From density inequalities to an energy bound: Br³²⁺

Br³²⁺ (lithium-like bromine) has 3 electrons and a fixed nucleus, with H = Σᵢ(−½∇ᵢ² − 35/rᵢ) + W (continuum, nonrelativistic, atomic units), where W sums 1/rᵢⱼ over 3 pairs. A state with density ρ has kinetic energy T ≥ K∫ρ^(5/3) with K = 2.235 (Lieb–Thirring, with Frank, Hundertmark, Jex and Nam's constant), and ⟨W⟩ ≥ D(ρ) − C∫ρ^(4/3) with C = 1.68 (Lieb–Oxford), where D is the Hartree energy. Use them to bound Br³²⁺'s lowest energy E.

Bounds are rounded outwards (lower ones down, upper ones up). Gaps and percentages come from the printed numbers.

The Hartree–Fock determinant 1s² 2s ²S gives E ≤ −1342.6. It has T = 1342.7 against K∫ρ^(5/3) = 933.7, and a repulsion 24.9 below its Hartree energy against the allowance C∫ρ^(4/3) = 48.3 (ρ spherically averaged). So Lieb–Thirring gives away 409.0, or 30% of T, and Lieb–Oxford 23.4.

Without W, Lieb–Thirring gives E ≥ −1.471 × 35² × 3^(1/3) ≥ −2599, where the exact shells give −35²(2/2 + 1/8) ≥ −1378.2. To keep W, use D(ρ) ≥ ∫Vρ − D(σ), which drops D(ρ − σ) ≥ 0. Here σ is a sum of Gaussians of charges q and radii a, with the potential V = Σq erf(r/a)/r. Then E ≥ 3μ − D(σ) + ∫min[Kρ^(5/3) − Cρ^(4/3) − (35/r − V + μ)ρ], minimized over ρ at each point. With (q, a) = (0.04, 0.0019), (0.16, 0.007), (0.6, 0.019), (2.2, 0.05) and μ = −260, E ≥ −2580. That is still 1201.8 below the bare shells.

Instead, apply Lieb–Thirring only to a share ε of T, just to tame the concave term, and keep the rest exact. As f(ρ) = εKρ^(5/3) − Cρ^(4/3) ≥ −C²ρ/(4εK), that costs about εT + 3C²/(4εK) = 1342.7ε + 0.947/ε, which suggests ε ≈ 0.027. The full bound is best at ε = 0.026, which leaves 3 electrons in h = −0.487∇² − 35/r + V − C²/(0.104K), a shift of about 12.1. Then (q, a) = (1.55, 0.028), (1.41, 0.12) gives D(σ) ≤ 60.86 (the unrounded sum of self-energies near 34.2, 6.61 and a cross term near 20.0) and, per electron, the lower bounds 1s² −589.70, 2s −149.41, so E ≥ −1328.81 − 60.86 ≥ −1389.7.

A better line under f is a tangent to its convex envelope g, taken at the local value of σ: f(ρ) ≥ g(σ) + g′(σ)(ρ − σ). For ε = 0.032, g = f above ρ = (C/(2εK))³ = 1620, where the determinant has about 1.1 electrons. Now h = −0.484∇² − 35/r + V + g′(σ), with (q, a) = (0.27, 0.015), (1.5, 0.035), (1.22, 0.14). The tables give its terms at a few radii (adding V's parts as rounded), and then its filled levels beside the unscreened ones.

r | σ | V | g′(σ)
0.02 | 7040 | 12.7 + 43.6 + 9.8 = 66.1 | 0.854
0.05 | 887 | 5.4 + 28.7 + 9.4 = 43.5 | −9.87
0.1 | 49.7 | 2.7 + 15.0 + 8.4 = 26.1 | −9.87
0.2 | 10.4 | 1.4 + 7.5 + 5.8 = 14.7 | −9.87
0.5 | under 0.001 | 0.54 + 3.00 + 2.44 = 5.98 | −9.87

subshell | electrons | −35²/(1.936n²) | determinant's orbital energy | level ≥
1s | 2 | −633 | −584 | −586.25
2s | 1 | −158 | −139 | −147.55

With D(σ) ≤ 60.78 (the unrounded sum of self-energies near 1.94, 25.6, 4.24 and cross terms near 12.0, 2.64, 14.3) and ∫[σg′(σ) − g(σ)] ≤ 6.28, E ≥ −1320.05 − 60.78 − 6.28 ≥ −1387.2. Other shares, with σ refitted, give:

ε | constant shift: E ≥ | tangent: E ≥ | gain
0.008 | −1447.1 | −1447.0 | 0.1
0.02 | −1392.3 | −1391.9 | 0.4
0.06 | −1418.0 | −1394.0 | 24.0
0.1 | −1474.0 | −1410.4 | 63.6

Evaluating each step in the determinant splits the gap (uncertified):

step | constant, ε = 0.026 | tangent, ε = 0.032
Lieb–Oxford | 23.40 | 23.40
Lieb–Thirring on εT | 10.63 | 13.09
replacing f by a line | 12.40 | 7.52
D(ρ − σ) | 0.12 | 0.01
the rest (orbital relaxation, mesh and rounding) | 0.55 | 0.58

The pointwise, constant and tangent bounds miss the determinant by 92%, 3.5% and 3.3% of its energy. In the last, Lieb–Oxford causes 52% of the gap. With only 3 electrons, −1387.2 is 9.0 below the bound with no repulsion at all. Onsager's smearing, which needs no share of T, gives the best bound, E ≥ −1358.0. The pointwise, constant and tangent bounds took 0.4, 0.4 and 1 seconds, but the constant one started from the σ of Onsager's bound, which took 0.7.